Weighted clusters for the spin-1/2 ring-exchange model on the pendant-spin Shastry–Sutherland lattice, J = (1, 1, 1), K = −0.2

Spins 1/2 sit on the infinite Shastry–Sutherland lattice with one extra site hanging from every site. Its 2D cell has eight sites (A1 to A4, B1 to B4), and A2(−1,0) is A2 shifted by (−1,0) cells. Each cell's 14 bonds form three symmetry classes:
class 1, J₁ = 1: A1–A2, A1–A2(−1,0), A1–A4, A1–A4(0,1), A2–A3, A2–A3(0,1), A3–A4, A3–A4(1,0) (making a connected net)
class 2, J₂ = 1: A1–A3(−1,1), A2–A4 (making dimers)
class 3, J₃ = 1: A1–B4, A2–B3, A3–B1, A4–B2 (to the pendant sites, making dimers)
H = Σ J Sᵢ·Sⱼ + K Σ R counts each bond once, with K = −0.2 and ħ = 1. Each cell has a term R on the rings A1–A2(−1,0)–A3(−1,0)–A4 and A1–A2–A3(0,1)–A4(0,1). It is the cyclic permutation of the four spins plus its inverse. Bound the ground-state energy per site, e.

Bounds are rounded outwards (lower ones down, upper ones up). Unless stated otherwise, gaps and percentages come from the printed numbers.

Let c₁, c₂, c₃ be the means of ⟨S·S⟩ over each class and r that of ⟨R⟩ over the rings. Then e = c₁ + 0.25 c₂ + 0.5 c₃ − 0.05 r. One bond has S·S = −3/4, 1/4 at total spin 0, 1, with levels −0.75, 0.25. R lies between −2 and 2. Term by term, e ≥ −(7/4) × 0.75 − (1/4) × 0.4 = −1.4125.

Any state bounds e from above. These repeat a unit along the given cell vectors, perhaps with commuting or disjoint gates on top, so that interval arithmetic can evaluate them on the infinite lattice.
optimized unit | repeated by | e ≤
eight unentangled spins | (1,0) (0,1) | −0.3125 + 10⁻⁶
one 16-site cluster | (1,0) (0,2) | −0.4452
one 16-site cluster joined by two 4-site gates | (1,0) (0,2) | −0.4607

For Anderson's cluster bound, spread one cell's total couplings, 8 for c₁, 2 for c₂, 4 for c₃ and −0.4 for r, over the matching terms in a cluster, to make an operator W. Averaged over its symmetry copies, ⟨W⟩ = 8e in the ground state, so e ≥ λ/8 for its lowest eigenvalue λ. The weights can be tuned, and other terms added with weights that cancel over equivalent places, since neither changes that average. These are five of 36 clusters tried with tuned weights, each the best trade-off of bound and simplicity in its size range, except IV, picked as a weaker contrast:
I, a class-1 bond with six of its nine neighbours: A1, A2, A4, A3(0,1), A4(0,1), A3, A1(1,0), B3
II, a class-1 bond with eight of its nine neighbours: A1, A2, A4, A3(0,1), A4(0,1), A3, A1(1,0), B3, B4, A2(−1,0)
III, a triangle with ten of its eleven neighbours: A1, A2, A4, A3, B4, A2(−1,0), A4(0,1), A3(−1,0), A3(0,1), A1(1,0), A1(0,−1), B2, B3
IV, B1 with its one neighbour and eleven further sites: B1, A3, A1(1,−1), A2(0,−1), A4(1,0), A2, A4, A1(1,0), A1(0,−1), A2(1,0), A4(0,−1), B2, B3
V, a class-2 bond with its eight neighbours and six further sites: A1, A3(−1,1), A2(−1,0), A4(0,1), B4, B1(−1,1), A2(0,1), A4(−1,0), A2, A4, A2(−1,1), A4(−1,1), A1(−1,0), A1(0,1), A3(−1,0), A3(0,1)

The table has certified lower bounds on e, with the number of free weights in brackets. The gap is from a row's best bound to the best trial state's energy, relative to 0.4482, that state's depth below the infinite-temperature energy −0.0125.
cluster | sites | bonds by class | equal weights | tuned weights | added pair terms | added four-site terms | gap | seconds
I | 8 | 8+2+1 | −0.6843 | −0.5368 (8) | −0.5225 (16) | −0.5139 (77) | 12% | 0.4
II | 10 | 9+2+2 | −0.6232 | −0.5222 (10) | −0.5141 (28) | not run | 12% | 0.4
III | 13 | 12+3+3 | −0.5963 | −0.5139 (7) | −0.5064 (22) | not run | 10% | 2
IV | 13 | 12+4+3 | −0.6301 | −0.5203 (8) | −0.5118 (19) | not run | 11% | 4
V | 16 | 20+5+2 | −0.6429 | −0.5183 (6) | −0.5108 (14) | not run | 11% | 31
On III, tuned weights close 61% of the gap from −0.5963 and added pair terms 5.5%. The 13 sites of III beat the 16 of V by 0.0044.

Number the sites of III from 1 to 13. Each row's terms share its weight evenly.
for | terms | equal weight | mean in a ground state of that W | tuned weight
c₁ | 1–2, 1–3 | 4/3 | −0.163 | 2.82
c₁ | 1–6, 1–7 | 4/3 | −0.228 | 0.52
c₁ | 2–4, 3–4 | 4/3 | −0.207 | 1.63
c₁ | 2–9, 3–8 | 4/3 | −0.126 | 1.52
c₁ | 2–10, 3–11 | 4/3 | 0.047 | 1.57
c₁ | 6–8, 7–9 | 4/3 | −0.421 | −0.06
c₂ | 2–3 | 2/3 | 0.002 | 1.44
c₂ | 8–11, 9–10 | 4/3 | −0.515 | 0.56
c₃ | 1–5 | 4/3 | −0.583 | 1.13
c₃ | 2–13, 3–12 | 8/3 | −0.646 | 2.87
r | 1–2–9–7, 1–6–8–3 | −0.4 | 0.306 | −0.4
Equal weights let c₁ be −0.421 on 6–8 but 0.047 on the equivalent 2–10. Tuning gives these two terms the weights −0.030 and 0.79, and both means become −0.226 in a mixture of the tuned W's lowest states. For total Sᶻ = 1/2, 3/2, 5/2, 7/2, 9/2, W's lowest levels are −4.1115, −4.1104, −4.0480, −3.9242, −2.9846, and no other sector goes below the least of them. With these rounded weights, interval Cholesky factorization proves W ≥ −4.1116, so e ≥ −0.5140. The table's −0.5139 comes from a separate certificate, with the weights tuned to seven decimals.

That optimum still tells apart operators that the lattice makes equivalent. Added terms equalize the sets (a), (b) and (c) in turn, each the best of up to four tried, using six of the 15 further free weights.
set | added terms | mean just before its turn | weight
(a) | S·S on 2–8, 3–9 | −0.062 | 0.134
(a) | S·S on 2–11, 3–10 | −0.075 | 0.092
(a) | S·S on 6–11, 7–10 | −0.263 | −0.226
(b) | S·S on 1–12, 1–13 | 0.157 | −0.939
(b) | S·S on 4–12, 4–13 | 0.189 | 0.927
(b) | S·S on 5–6, 5–7 | 0.179 | 0.012
(c) | S·S on 1–10, 1–11 | 0.112 | −0.378
(c) | S·S on 2–6, 3–7 | 0.166 | 0.313
(c) | S·S on 4–8, 4–9 | 0.155 | 0.065
The eleven earlier weights are now 2.684, 0.88, 1.855, 1.374, 1.413, −0.206, 1.561, 0.439, 1.404, 2.596, −0.4. With this rounding, W ≥ −4.0665, so e ≥ −0.5084, a gain of 0.0056. With unrounded weights, the three steps bring 26%, 48% and 26% of the gain. The table's −0.5064 comes from a separate certificate, with all 22 free weights tuned to seven decimals.

The best lower bound is the table's entry for III with added pair terms, whose certificate isn't printed. So −0.5064 ≤ e ≤ −0.4607, which is 0.1482 to 0.1939 below the unentangled state's −0.3125. Diagonalizing 16 sites with periods (1,1) (1,−1) gives an uncertified −0.4861.
uncertified mean | optimum of cluster III | best trial state | difference × coefficient in e
c₁ | −0.2094 | −0.2341 | −0.0247
c₂ | −0.0352 | 0.1158 | 0.0378
c₃ | −0.5298 | −0.4997 | 0.0151
r | 0.4657 | 0.1153 | 0.0175
The last column adds up to 0.0457, which is cluster III's gap.

Retuning cluster III, without added terms, at other values of K gives these bounds, beside its uncertified means:
K | e ≥ | c₁ | c₂ | c₃ | r
−0.8 | −0.6668 | −0.15 | −0.21 | −0.38 | 1.40
−0.6 | −0.6013 | −0.17 | −0.15 | −0.43 | 1.19
−0.4 | −0.5492 | −0.20 | −0.06 | −0.48 | 0.89
0 | −0.5002 | −0.23 | 0.02 | −0.56 | −0.01
0.2 | −0.5151 | −0.21 | −0.02 | −0.54 | −0.54
0.6 | −0.5983 | −0.20 | −0.11 | −0.43 | −1.05
Used as a trial state at another K, the original ground state has energy e + (0.25 r)(K + 0.2), which can't be below that row's bound. Since e ≤ −0.4607, K = 0.2 gives r ≥ (−0.5151 + 0.4607)/0.1 ≥ −0.544 and K = −0.8 gives r ≤ (−0.6668 + 0.4607)/(−0.15) ≤ 1.374.